Temple and Schur bounds for V₅ as an edge-capped cubane

All 5 sites are V⁴⁺ (s = 1/2). H = Σ J Sᵢ·Sⱼ over 8 bonds (model values, cm⁻¹):
J = 40 on 1–2, 1–3, 1–4, 2–3
J = 36 on 2–4
J = 30 on 3–4
J = 25 on 2–5
J = 20 on 1–5
Bound E(S), the lowest energy of total spin S, and find the ground state's spin.

Bounds are rounded outwards (lower ones down, upper ones up), and the squared elements w and the terms of Schur's sum are rounded up. Errors and differences come from the printed numbers.

With S(…) summing spins, H is H₀ = 30 S₃·S₄ + 36 S₂·S(3,4,5) + 40 S₁·S(2,3,4,5) plus V = −20 S₁·S₅ + 4 S₂·S₃ − 11 S₂·S₅. If S(3,4), S(3,4,5) and S(2,3,4,5) have spins a, b and c, H₀ has Kambe's levels ε = 15 a(a+1) − 18 b(b+1) − 2 c(c+1) + 20 S(S+1) − 51. Piece by piece,
  −20 S₁·S₅ ≥ −20×(1/2)×(1/2) = −5
  4 S₂·S₃ ≥ −4×(1/2)×(1/2 + 1) = −3
  −11 S₂·S₅ ≥ −11×(1/2)×(1/2) = −2.75
So V ≥ −5 − 3 − 2.75 = −10.75.

By Weyl, a sector's nth level is at least its nth ε − 10.75; ρ is this bound for n = 2. Its first Kambe state has ⟨H⟩ = η ≥ E, where each bond of V adds J × projection factors × the dot product of the groups it joins. V's squared elements w to other states follow from 6j symbols, and only nonzero ones are listed. Temple gives E ≥ η − Σw/(ρ − η) if η < ρ. The Schur complement gives E ≥ L if L < ρ and Σ w/(ε − 10.75 − L) ≤ η − L.

S = 1/2, 5 multiplets: (a, b, c) = (1, 3/2, 1) at ε = −77.5, (0, 1/2, 1) at −53.5, (0, 1/2, 0) at −49.5, (1, 1/2, 1) at −23.5, …
  η = −77.5 − 20×(5/12)×(−1) + 4×(1/3)×(−5/4) − 11×(1/3)×(−5/4) = −66.25, and ρ = −64.25.
  To (0, 1/2, 1) at −53.5: w = 4²×1/6 < 2.667
  To (1, 1/2, 1) at −23.5: w = (−20 + 4 + 2×11)²×1/18 = 2
  To (1, 1/2, 0) at −19.5: w = 20²×1/6 < 66.67
  Temple: E ≥ −66.25 − 71.337/2 ≥ −101.92, worse than Weyl's −88.25.
  Schur: L = −68.66 works, as 2.667/4.41 + 2/34.41 + 66.67/38.41 ≤ 0.605 + 0.059 + 1.736 = 2.4 ≤ 2.41.

S = 3/2, 4 multiplets: (a, b, c) = (1, 3/2, 2) at ε = −25.5, (1, 3/2, 1) at −17.5, (0, 1/2, 1) at 6.5, (1, 1/2, 1) at 36.5.
  η = −25.5 − 20×(1/4)×(−3/2) + 4×(1/3)×(3/4) − 11×(1/3)×(3/4) = −19.75, and ρ = −28.25.
  To (1, 3/2, 1) at −17.5: w = 20²×5/192 < 10.42
  To (1, 1/2, 1) at 36.5: w = 20²×5/24 < 83.34
  Temple fails, as η ≥ ρ.
  Schur: L = −29.52 works, as 10.42/1.27 + 83.34/55.27 ≤ 8.205 + 1.508 = 9.713 ≤ 9.77.

Diagonalization certifies −68.031 ≤ E(1/2) ≤ −68.030. Errors from that upper end, relative to η − E ≈ −66.25 + 68.03 = 1.78, with Schur and Ritz keeping the lowest Kambe states exactly:
  Weyl: ≥ −88.25 (1136%)
  Temple: ≥ −101.92 (1904%)
  1 state: ≥ −68.66 (35%), ≤ −66.25 (100%)
  2 states: ≥ −68.28 (14%), ≤ −66.38 (93%)
  3 states: ≥ −68.24 (12%), ≤ −66.40 (92%)
  4 states: ≥ −68.28 (14%), ≤ −66.45 (89%)
Schur's bound holds at every size, but need not rise with it.
Second-order perturbation theory, −66.25 − 2.667/24 − 2/54 − 66.67/58 ≈ −67.55, is too high by 27% of η − E.

For other spins Weyl gives E(5/2) ≥ 63.75 from (1, 3/2, 2). So S = 1/2 is lowest, by between −29.52 + 68.03 = 38.51 and −19.75 + 68.031 = 48.281 cm⁻¹.